Building the Kantorovich potential of three electrons on 13 sites of a face-centred cubic lattice

A finite lattice model has three electrons, at most one per site. With coordinates in units of 1/√2, the sites are A (2,0,0), B (1,0,1), C (1,2,1), D (0,0,2), E (0,2,2), F (2,2,2), G (1,3,2), H (1,0,3), J (2,1,3), K (1,2,3), L (3,2,3), M (2,3,3), P (2,2,4). The Coulomb pair energy 120/r is rounded to w = 120, 85, 69, 60, 54, 49, 45, 40, 38 at squared distances r² = 1, 2, 3, 4, 5, 6, 7, 9, 10. The mean occupations are ρ = A 0.1, B 0.2, C 0.3, D 0.2, E 0.3, F 0.3, G 0.2, H 0.2, J 0.3, K 0.3, L 0.2, M 0.2, P 0.2. A plan is a mixture of configurations (lists of occupied sites) with these means, and V is the least mean repulsion of any plan. No quantum state with these occupations has less.

The pair energies are
    B  C   D   E   F   G   H   J   K   L   M   P
A 120 69  60  49  60  45  54  54  45  45  40  38
B     85 120  69  69  54  85  69  60  49  45  45
C         69 120 120 120  60  69  85  60  69  54
D             85  60  54 120  69  69  45  45  49
E                 85 120  69  69 120  54  69  60
F                    120  69 120 120 120 120  85
G                         54  69 120  69 120  69
H                            120  85  60  54  69
J                                120 120  85 120
K                                     85 120 120
L                                        120 120
M                                            120

Given any potential u on the sites, call a configuration's repulsion minus its sum of u its net energy. If c is the lowest of the 286 net energies, averaging gives V ≥ c + Σ u_i ρ_i. Start from the Hartree potential Σ_{j≠i} w_ij ρ_j, rounded: u = A 164, B 197, C 229, D 198, E 228, F 268, G 253, H 215, J 249, K 270, L 229, M 244, P 230. The lowest is GHL, with c = 183 − 253 − 215 − 229 = −514, so V ≥ −514 + 702.8 = 188.8.

If every lowest configuration has at most k electrons in a set S, but ρ(S) > k, raising u on S by δ gains δ(ρ(S) − k), until a fuller configuration ties. Each step scans many sets for an S with a large gain. It lists the configurations that are lowest, then one that ties with them soonest and its present net energy.
1. S = ACEFK has ρ = 1.3 but gets none from GHL. CKL has 2 there, at 230 − 229 − 270 − 229 = −498, so δ = 16/2 = 8. Now u = (172, 197, 237, 198, 236, 276, 253, 215, 249, 278, 229, 244, 230), c = −514, V ≥ 199.2.
2. S = ABCDEJ has ρ = 1.4 but gets at most 1 from CKL, GHL. DGJ has 2 there, at 192 − 198 − 253 − 249 = −508, so δ = 6. Now u = (178, 203, 243, 204, 242, 276, 253, 215, 255, 278, 229, 244, 230), c = −520, V ≥ 201.6.
3. S = ABCDEFHJK has ρ = 2.2 but gets 2 from CKL, DGJ. EFH has 3 there, at 223 − 242 − 276 − 215 = −510, so δ = 10. Now u = (188, 213, 253, 214, 252, 286, 253, 225, 265, 288, 229, 244, 230), c = −540, V ≥ 203.6.
4. S = ABDELMP has ρ = 1.4 but gets 1 from CKL, DGJ, EFH. EFP has 2 there, at 230 − 252 − 286 − 230 = −538, so δ = 2. Now u = (190, 215, 253, 216, 254, 286, 253, 225, 265, 288, 231, 246, 232), c = −542, V ≥ 204.4.
5. S = ABCDE has ρ = 1.1 but gets 1 from CKL, DGJ, EFH, EFP, EJM. AEJ has 2 there, at 172 − 190 − 254 − 265 = −537, so δ = 5. Now u = (195, 220, 258, 221, 259, 286, 253, 225, 265, 288, 231, 246, 232), c = −547, V ≥ 204.9.
6. S = ABDHKMP has ρ = 1.4 but gets 1 from AEJ, CKL, DGJ, EFH, EFP, EJM. CHM has 2 there, at 183 − 258 − 225 − 246 = −546, so δ = 1. Now u = (196, 221, 258, 222, 259, 286, 253, 226, 265, 289, 231, 247, 233), c = −548, V ≥ 205.3.
7. S = B has ρ = 0.2 but gets none from AEJ, CHM, CKL, DFK, DGJ, EFH, EFP, EJM. BFK has 1 there, at 249 − 221 − 286 − 289 = −547, so δ = 1. Now u = (196, 222, 258, 222, 259, 286, 253, 226, 265, 289, 231, 247, 233), c = −548, V ≥ 205.5.

The lowest configurations can now be mixed into ρ, and such a plan attains the bound:
probability | configuration | repulsion | sum of u
0.2 | CHM | 60 + 69 + 54 = 183 | 731
0.2 | EFP | 85 + 60 + 85 = 230 | 778
0.1 | AEJ | 49 + 54 + 69 = 172 | 720
0.1 | BGJ | 54 + 69 + 69 = 192 | 740
0.1 | BKL | 60 + 49 + 85 = 194 | 742
0.1 | CKL | 85 + 60 + 85 = 230 | 778
0.1 | DFK | 60 + 69 + 120 = 249 | 797
0.1 | DGJ | 54 + 69 + 69 = 192 | 740
Hence V = 0.2·183 + 0.2·230 + 0.1·172 + 0.1·192 + 0.1·194 + 0.1·230 + 0.1·249 + 0.1·192 = 205.5, which is 145.83 below the mean field, Σ_{i<j} w_ij ρ_i ρ_j = 351.33. Relative to that 145.83, the gap was 11% initially, 2.7% after step 2, 0.75% after step 4 and 0.14% after step 6.

An error in the potential leaves the bound valid, at this price:
change | a lowest configuration | change in c | change in Σ u_i ρ_i | loss
u_C + 5 | CHM | −5 | 1.5 | 3.5
u_C − 5 | AEJ | 0 | −1.5 | 1.5
u_J + 5 | AEJ | −5 | 1.5 | 3.5
u_J − 5 | BFK | 0 | −1.5 | 1.5
u_D + 5 | DFK | −5 | 1 | 4
u_D − 5 | AEJ | 0 | −1 | 1
u_L + 5 | BKL | −5 | 1 | 4
u_L − 5 | AEJ | 0 | −1 | 1